Is there a gap in a weighted Fredkin chain?

Each site of an infinite chain has the states |u⟩, |d⟩, and H = Σhᵢ, where hᵢ acts on 3 consecutive sites as P₁ + 2P₂ + P₃, with orthogonal projectors on
P₁: |udu⟩ − 2|uud⟩
P₂: |dud⟩ − 4|udd⟩
P₃: |uuu⟩
Bound Δ, the infimum of the positive spectrum over all finite defects and domain walls between zero-energy states.

All bounds are rounded outwards (lower ones down, upper ones up). The percentage width comes from the printed bounds, as does the percentage after “at least”, which is rounded down.

The moves conserve the count N(d). Up to period 3, the repeating pattern on which no term acts is d.

Upper bounds. H maps a finite defect in such patterns only to other shapes and positions of it, and any positive level among these is at least Δ (z is the Bloch phase per step, tried at ±1). A search of hundreds of defects for low levels gave this example:
- …ddd u ddd… only hops, in steps of 1. On it 17H = 34 − 8z − 8z⁻¹. At z = 1 this is 18/17.

On 4 sites, h₁+h₂ splits the strings on which it acts into connected classes:
uuuu: 2
uuud uudu uduu: [[9,−2,0], [−2,5,−2], [0,−2,1]]/5, characteristic polynomial (x − 1)(25x² − 50x + 1), eigenvalues (5 − 2√6)/5, 1, (5 + 2√6)/5
uudd udud: [[228,−74], [−74,27]]/85, characteristic polynomial 85x² − 255x + 8, eigenvalues 0.0317, 2.97
uddu duud dudu: [[160,0,−40], [0,68,−34], [−40,−34,27]]/85, characteristic polynomial x(85x² − 255x + 168), eigenvalues 0, 0.977, 2.02
uddd dudd ddud: [[32,−8,0], [−8,34,−8], [0,−8,2]]/17, eigenvalues 0, 26/17, 42/17
duuu: 1

On 5 sites, h₁+h₂+h₃ has these classes:
uuuuu: 3
uuuud uuudu uuduu uduuu: [[14,−2,0,0], [−2,10,−2,0], [0,−2,5,−2], [0,0,−2,6]]/5, characteristic polynomial (x − 2)(25x³ − 125x² + 172x − 64), eigenvalues 0.608, 1.41, 2, 2.98
uuudd uudud uuddu uduud ududu: [[313,−74,0,0,0], [−74,95,0,−34,0], [0,0,228,0,−74], [0,−34,0,85,−34], [0,0,−74,−34,44]]/85, eigenvalues 0.0292, 0.637, 1.38, 3.00, …
uuddd ududd uddud duudd dudud: [[228,−74,0,0,0], [−74,187,−40,0,0], [0,−40,170,0,−40], [0,0,0,228,−74], [0,0,−40,−74,37]]/85, eigenvalues 0.0300, 1.35, 2.20, 3.00, …
udduu duuud duudu duduu: [[160,0,0,−40], [0,153,−34,0], [0,−34,85,−34], [−40,0,−34,27]]/85, characteristic polynomial 425x⁴ − 2125x³ + 3407x² − 1731x + 32, eigenvalues 0.0192, 0.981, 1.95, 2.05
udddu duddu dduud ddudu: [[160,−40,0,0], [−40,170,0,−40], [0,0,68,−34], [0,−40,−34,27]]/85, characteristic polynomial x(1445x³ − 7225x² + 11206x − 5392), eigenvalues 0, 0.971, 1.55, 2.48
udddd duddd ddudd dddud: [[32,−8,0,0], [−8,34,−8,0], [0,−8,34,−8], [0,0,−8,2]]/17, characteristic polynomial x(x − 2)(289x² − 1156x + 1028), eigenvalues 0, (34 − 8√2)/17, 2, (34 + 8√2)/17
duuuu: 2
dduuu: 1

Lower bounds. Let εₘ be the least nonzero level of m consecutive terms with open ends. Terms more than 2 apart commute, so their products are ≥ 0, and ‖h‖ ≤ 2. Squaring the block and adding its translates, as Knabe did, then gives Δ ≥ (mεₘ − 2² × 2)/(m − 2), which no length below makes positive. More flexibly, a semidefinite program makes Σᵢⱼhᵢhⱼ/(m − |i − j|) − γΣhᵢ/m + Y⊗1 − 1⊗Y ≥ 0 on the block, where Y acts on the excited states of m − 1 terms, within each class of strings that they connect. Over all translates Y cancels and only distant products are missing, so H² ≥ γH and Δ ≥ γ.
m | largest matrix | εₘ ≥ | in the class of | unknowns in Y | γ | seconds
3 | 5 | 0.0192 | udduu | 17 | fails (≈ −0.22) | 0.02
4 | 9 | 0.0191 | uddduu | 65 | 0.0895 | 0.06
5 | 14 | 0.0191 | udddduu | 219 | 0.131 | 0.09
6 | 28 | 0.0191 | uddddduu | 749 | 0.156 | 0.4
7 | 48 | 0.0191 | udddddduu | 2561 | 0.190 | 5
8 | 90 | 0.0191 | uddddddduu | – | not run | 0.08
9 | 165 | 0.0191 | udddddddduu | – | not run | 0.1

What mattered at m = 6. Each version of that inequality is limited by a worst block state (uncertified), whose products at distance 0, 1, … add up to about the best γ, in units of its energy. With Y = 0 it has ≈0, ≈0, <1, 63, 37, <1% of its energy on successive terms, whereas Y forces equal shares.
version | % of its energy in the leading parts of h | products by distance | γ
Y = 0 | P₁: 63, P₂: 30, P₃: 7 | 1.296, −1.481, −0.047, ≈0, ≈0, ≈0 | none
no products beyond distance 2 | P₁: 67, P₂: 32, P₃: 1 | 1.3234, −1.3373, 0.0674 | 0.0534
full | P₁: 65, P₂: 33, P₃: 2 | 1.331, −1.341, 0.078, 0.035, 0.033, 0.019 | 0.156

So 0.190 ≤ Δ ≤ 18/17, a width of 82% of the upper bound. The level ε₉ ≤ 0.0192, with ≈0, ≈0, ≈0, ≈0, ≈0, ≈0, <1, 50, 50% of its energy on successive terms, lies at least 89% below Δ: the ends put it inside the bulk gap.